Closed-form bounds for a 14-site piece of the square lattice in the Hubbard model

The sites, with one orbital each, lie on a square grid:

 1   2   3   4
     5   6   7
     8   9  10  11
        12  13  14

The 19 nearest-neighbour bonds are 1–2–3–4, 5–6–7, 8–9–10–11, 12–13–14, 2–5, 3–6, 4–7, 5–8, 6–9, 7–10, 9–12, 10–13 and 11–14. The Hamiltonian is H = −t Σ hᵢⱼ + U Σ nᵢ↑nᵢ↓, where hᵢⱼ = Σσ (c†ᵢσ cⱼσ + h.c.) hops along a bond. Here t = 1 and U = 8, so energies are in units of t.

We bracket E₀, the lowest energy of this finite lattice model with 14 electrons, from the bond graph and its spectrum. Working figures are rounded, while bounds come from interval arithmetic.

Bounds are rounded outwards (lower ones down, upper ones up), and working figures to the nearest. Gaps and percentages come from the printed bounds, and a percentage after “at least” is rounded down.

The graph is bipartite, with the seven sites 1, 3, 5, 7, 9, 11 and 13 on one sublattice and seven on the other, so by Lieb's theorem the ground state has spin 0. Its adjacency matrix A has two zero eigenvalues, and the others are ±x, where y = x² solves y⁶ − 19y⁵ + 121y⁴ − 323y³ + 372y² − 159y + 18 = 0. So x = 3.0384, 2.2424, 1.5044, 1.3171, 0.7532 and 0.4172. Dropping the repulsion gives E₀ ≥ −2Σx ≥ −18.546.

Langer and Mattis's bound splits H − 28 by spin, into two copies of Tσ + 2Σsᵢ(nᵢσ − ½), where Tσ is one spin's hopping and sᵢ = 2nᵢ,−σ − 1 = ±1 is conserved. With s the diagonal matrix of those signs, each is at least −½tr√(A² + 4 − 2(As + sA)). Changing sign on one sublattice reverses only the last term, so by concavity it can be dropped:
E₀ ≥ 28 − tr√(A² + 4) ≈ 28 − 2(3.6376 + 3.0047 + 2.5026 + 2.3947 + 2.1371 + 2.0431) − 2×2 = −7.4396, and the certified bound is E₀ ≥ −7.440.

Counting closed walks avoids the eigenvalues. From tr A² = 38, Jensen's inequality gives E₀ ≥ 28 − 14√(19/7 + 4) ≥ −8.277. The graph has 19 bonds, 38 two-bond paths, 76 three-bond paths, 17 three-armed stars, six 4-cycles, 29 tailed 4-cycles and six 6-cycles, so tr A⁴ = 2×19 + 4×38 + 8×6 = 238 and tr A⁶ = 2×19 + 12×38 + 6×76 + 12×17 + 48×6 + 12×29 + 12×6 = 1862. The Gauss rule with these moments of y = x² has nodes at the roots of 59y² − 532y + 441, 0.9235 and 8.0934, with weights 10.5034 and 3.4966. It can only overestimate √(y + 4), whose fourth derivative is negative, so E₀ ≥ −7.466, which recovers 97% of the 0.837 that Jensen lost.

For upper bounds, let the two spins fill the negative levels of −A with opposite staggered potentials ±Δ. At Δ = 3.7, with ω = √(x² + Δ²), each eigenvalue ±x contributes −x²/ω to the hopping energy and Δ/ω to the total staggered moment.

x | eigenvalues | ω | x²/ω | Δ/ω
3.0384 | 2 | 4.788 | 1.928 | 0.773
2.2424 | 2 | 4.326 | 1.162 | 0.855
1.5044 | 2 | 3.994 | 0.567 | 0.926
1.3171 | 2 | 3.927 | 0.442 | 0.942
0.7532 | 2 | 3.776 | 0.150 | 0.980
0.4172 | 2 | 3.723 | 0.047 | 0.994
0.0000 | 2 | 3.700 | 0.000 | 1.000

The hopping energy is −8.592, and the moment per site is m = 0.9243. Each site's double occupancy is (1 − mᵢ²)/4, and uneven moments only lower the total, so this spin-density wave's repulsion is at most 28(1 − m²) ≈ 4.079, and E₀ ≤ −4.512. A self-consistent unrestricted determinant reaches −4.526, with |n↑ − n↓| = 0.97 (1), 0.94 (4, 8, 11, 12, 14), 0.92 (3, 5, 7, 13), 0.91 (2) and 0.89 (6, 9, 10) on the sites in brackets.

A product of singlets puts the two-electron ground state on 1–2, 3–6, 4–7, 5–8, 9–12, 10–13 and 11–14 (4 − √20 = −0.4721 each). The other 12 bonds average to zero, so E₀ ≤ −3.304.

With the unrestricted determinant, −7.440 ≤ E₀ ≤ −4.526, a gap of 64% of that state's binding energy from separate sites. A matrix-product state of bond dimension 200 reaches −5.524, so at least 34% of that gap is on the upper side. The ground state is also a trial state at any other U′, with energy E₀ + (U′ − 8)D, where D = Σ⟨nᵢ↑nᵢ↓⟩. Langer and Mattis's bound is −11.530 at U′ = 3.5 and −3.593 at U′ = 20, so (−3.593 + 5.524)/12 ≤ D ≤ (−5.524 + 11.530)/4.5. The mean double occupancy D/14 therefore lies between 0.011 and 0.096.